A Peierls distortion of the Hubbard model with exchange on the chain at n = 1

Spin-½ electrons move on an infinite one-dimensional lattice with sites A and B in each cell. Each cell's bonds, with the far end's cell offset in brackets, are A–B, B–A(1). Each site has two bonds.

  H = Σ_bonds [−t T_ij + J S_i·S_j] + Σ_sites (U/2) q_i²,

with T_ij = Σ_σ (c†_iσ c_jσ + h.c.), q_i = n_i − 1 and S_i the spin at i. Here t = 1, J = −0.4 and U = 4. There is n = 1 electron per site, and e is the ground-state energy per site. A static distortion multiplies t by 1 + u on A–B, and by 1 − u on B–A(1), at an elastic cost Ku² per site, with |u| ≤ 1. For which K does the minimum of Φ = e(u) + Ku² provably lie at u ≠ 0, and where?

Bounds on e, Φ and |u| are rounded outwards (lower ones down, upper ones up), and the limits on K down; a tiny safety margin can shift even round values. Gaps come from the printed numbers.

Lower bounds come from Anderson's argument. In a symmetry-averaged state equivalent terms have equal means, so one cell of H has the same mean as any cluster operator h with the same total coefficient for each type of term. That mean is at least the lowest level of h over all particle numbers. All sites are equivalent. At u ≠ 0 only the symmetries that keep the distortion count, so some types split. The coefficients are optimized on the sites A0 B0 A1 B1, and then on A0 B0 A1 B1 A2 B2 A3 B3, there with T_ij and S_i·S_j allowed on further pairs, in 8 s a point. Sites are named by position, so B1 is site B of cell 1. Upper bounds are from matrix-product states of bond dimension up to 56. The gap between the two is given relative to the energy 0.4496 that the undistorted trial state gains over uncorrelated sites, filled at random so as to minimize just the on-site terms. These have energy 0.

At u = 0, with sites numbered from 1 as listed, the coefficients on four sites round to
  h = −(T_12 + T_34)/2 − T_23 − 0.4(S_1·S_2 + S_3·S_4)/2 − 0.4 S_2·S_3 + 0.43(q_1² + q_4²)/2 + 3.57(q_2² + q_3²)/2.
With 0, 1, 2, … electrons the lowest levels are about 4.00, 1.12, −0.54, −0.89, −1.094, −0.89, −0.54, 1.12, 4.00. The proved minimum gives e ≥ −1.0938/2 = −0.5469.

At u = 0.5, the coefficients on four sites round to
  h = −1.5(T_12 + T_34)/2 − 0.5 T_23 − 0.4(S_1·S_2 + S_3·S_4)/2 − 0.4 S_2·S_3 + 0.88(q_1² + q_4²)/2 + 3.12(q_2² + q_3²)/2.
The levels are about 4.00, 1.65, 0.001, −0.87, −1.482, −0.87, 0.001, 1.65, 4.00. The proved minimum gives e ≥ −1.4817/2 ≥ −0.7409.

The table's other lower bounds, including all those on 8 sites, come from separate certificates that are not shown. Unless stated otherwise, what follows uses the better lower bound in each row.
u | lower bound, 4 sites | lower bound, 8 sites | upper bound | gap
0 | −0.5469 | −0.4668 | −0.4496 | 3.8%
0.1 | −0.5570 | −0.4864 | – | –
0.2 | −0.5853 | −0.5302 | −0.5265 | 0.82%
0.3 | −0.6276 | −0.5860 | −0.5841 | 0.42%
0.4 | −0.6802 | −0.6496 | −0.6486 | 0.22%
0.5 | −0.7409 | −0.7191 | −0.7186 | 0.11%
0.6 | −0.8083 | −0.7936 | −0.7934 | 0.044%
0.8 | −0.9601 | −0.9551 | −0.9550 | 0.022%
1 | −1.1318 | −1.1303 | – | –

The lattice distorts if some trial state has Φ below the lower bound at u = 0:
  u = 0.2: (−0.4668 + 0.5265)/0.2² proves it for K < 1.492
  u = 0.3: (−0.4668 + 0.5841)/0.3² proves it for K < 1.303
  u = 0.4: (−0.4668 + 0.6486)/0.4² proves it for K < 1.136
  u = 0.5: (−0.4668 + 0.7186)/0.5² proves it for K < 1.007
  u = 0.6: (−0.4668 + 0.7934)/0.6² proves it for K < 0.907
  u = 0.8: (−0.4668 + 0.9550)/0.8² proves it for K < 0.762
So u ≠ 0 for every K < 1.492. The bound from four sites would reach K < 0.686. If the trial energy at u = 0 were exact, the limit would be 1.922.

A symmetry reverses u, and e is concave in u since H is linear in it. So between grid points e lies above the chords of the lower bounds. At K = 1.2 the best trial state has Φ ≤ −0.5265 + 1.2 × 0.2² ≤ −0.4785.
range of u | slope of the chord | Φ is at least | verdict
0 to 0.1 | −0.196 | −0.4749 | excluded
0.1 to 0.2 | −0.438 | −0.4826 | possible
0.2 to 0.3 | −0.558 | −0.4835 | possible
0.3 to 0.4 | −0.636 | −0.4780 | excluded
0.4 to 0.5 | −0.695 | −0.4576 | excluded
0.5 to 0.6 | −0.745 | −0.4191 | excluded
0.6 to 0.8 | −0.8075 | −0.3616 | excluded
0.8 to 1 | −0.876 | −0.1871 | excluded
Solving for the crossings, and rounding outwards, leaves 0.12 ≤ |u| ≤ 0.3.

At K = 0.82, u = 0.4 gives Φ ≤ −0.5174, which leaves 0.35 ≤ |u| ≤ 0.47. At K = 2, u = 0 gives Φ ≤ −0.4496, which leaves |u| ≤ 0.21. At K = 7, u = 0 gives Φ ≤ −0.4496, which leaves |u| ≤ 0.07.